Electron capture from hydrogen (n = 2) into Na¹⁰⁺ (n = 13)

An electron in ℝ³ has H = −½Δ − 11/r_A − 1/r_B in atomic units, with A and B fixed R apart. In ξ = (r_A+r_B)/R and η = (r_B−r_A)/R, the level 14rσ of NaH¹¹⁺ has axial angular momentum m = 0, no node in ξ and 13 nodes in η, and 15tσ has one more in η (the names are those of the united atom). How close do their energies E come for 40 ≤ R ≤ 50?

Bounds are rounded outwards (lower ones down, upper ones up). Percentages and the tables' bounds on the gap come from the printed numbers.

A's n = 13 parabolic state with n₁ = 0, n₂ = 12 has E ≈ −0.3580 − 1/R − 234/(11R²) − 486.0/R³, and B's n = 2 state with n₂ = 1 has E ≈ −1/8 − 11/R − 33/R² − 66/R³. To order 1/R these uncertified curves meet at 10/(315/1352) = 42.9, and with all their terms at 43.1. Their combinations have 12 + 1 = 13 or 14 nodes in η.

With E = −2p²/R², 2r_Ar_B(H−E) is the sum of X = −∂(ξ²−1)∂ + p²(ξ²−1) − 12Rξ on ξ > 1 and Y = −∂(1−η²)∂ + p²(1−η²) − 10Rη on |η| < 1. Both levels use X's lowest eigenvalue α, with Y's 14th or 15th β. Those never coincide, so 14rσ and 15tσ can't cross. As α + β grows with p and vanishes at a level, the level is above a trial energy exactly when α + β > 0 there. On Laguerre and Legendre series, X and Y are diagonal plus a sum of squares. Dropping the squares beyond a cut gives exact floors under α and β, and zeroing the coefficients beyond it gives ceilings.
At R = 43.3 and p = 19.5, 14rσ has α ≤ −495 and β ≤ 493, so α + β ≤ −2, and 15tσ has α ≥ −496 and β ≥ 498, so α + β ≥ 2. In Y, 380.3(1−η²) − 433.0η crests at η = −0.57 with the value 503.6, 11.0 above 14rσ's β ≈ 492.6, so the electron has to tunnel from B to A.

At 43.3, cuts at N Laguerre and L Legendre terms give:
N | L | 14rσ | 15tσ | apart by at least | time
3 | 23 | [−1.09, −0.38] | [−0.84, −0.34] | overlap | 10 ms
3 | 26 | [−0.746, −0.401] | [−0.609, −0.373] | overlap | 10 ms
3 | 29 | [−0.470, −0.405] | [−0.416, −0.392] | overlap | 20 ms
3 | 32 | [−0.4161, −0.4091] | [−0.4077, −0.3983] | 0.0014 | 20 ms
4 | 35 | [−0.4103, −0.4101] | [−0.3992, −0.3990] | 0.0109 | 20 ms
4 | 38 | [−0.4102, −0.4101] | [−0.3991, −0.3990] | 0.011 | 20 ms

From 40 to 50 the two trade places. The last column has each one's probability (uncertified) of being on B's side of the crest in Y's potential.
R | 14rσ | 15tσ | gap ≤ | on B
40 | [−0.431, −0.430] | [−0.410, −0.409] | 0.022 | 0.63, 0.31
41 | [−0.424, −0.423] | [−0.408, −0.407] | 0.017 | 0.56, 0.37
43.3 | [−0.41015, −0.41014] | [−0.39906, −0.39905] | 0.0111 | 0.23, 0.68
45 | [−0.405, −0.404] | [−0.391, −0.390] | 0.015 | 0.05, 0.85
50 | [−0.395, −0.394] | [−0.363, −0.362] | 0.033 | <0.01, 0.88

A table says nothing between its rows, but the product RE falls as R grows, by the virial theorem. So on a stretch [x, y] the gap is at least (y × 15tσ's floor at y − x × 14rσ's ceiling at x)/y. For instance,
on [46.9, 50], (46.9×0.399 − 50×0.363)/50 ≥ 0.0112;
on [45.3, 46.9], (45.3×0.403 − 46.9×0.38)/46.9 ≥ 0.00925;
on [44.3, 45.3], (44.3×0.4062 − 45.3×0.3885)/45.3 ≥ 0.00873;
on [43.59, 44.3], (43.59×0.4088 − 44.3×0.3941)/44.3 ≥ 0.00814;
on [42.95, 43.59], (42.95×0.4118 − 43.59×0.3977)/43.59 ≥ 0.00805;
on [42.22, 42.95], (42.22×0.4158 − 42.95×0.4006)/42.95 ≥ 0.00813;
on [41.2, 42.22], (41.2×0.4223 − 42.22×0.4035)/42.22 ≥ 0.00859;
on [40, 41.2], (40×0.4308 − 41.2×0.4067)/41.2 ≥ 0.0115.
8 stretches prove a gap of at least 0.00700, 17 stretches (0.4 s) prove 0.0100, and 41 stretches (1.1 s) prove 0.0109. So the least gap is in [0.0109, 0.0111], which fixes it to 1.8%; its top end is 8.9% of hydrogen's n = 2 binding energy.

The slopes of the two series differ by 10/R² + 23.5/R³ − 1260/R⁴ = 0.00526 at R = 43.3. With that, Landau–Zener theory (no bound) gives even odds of capture in one passage at the radial speed π(0.0111)²/(2 ln 2 × 0.00526) = 0.053.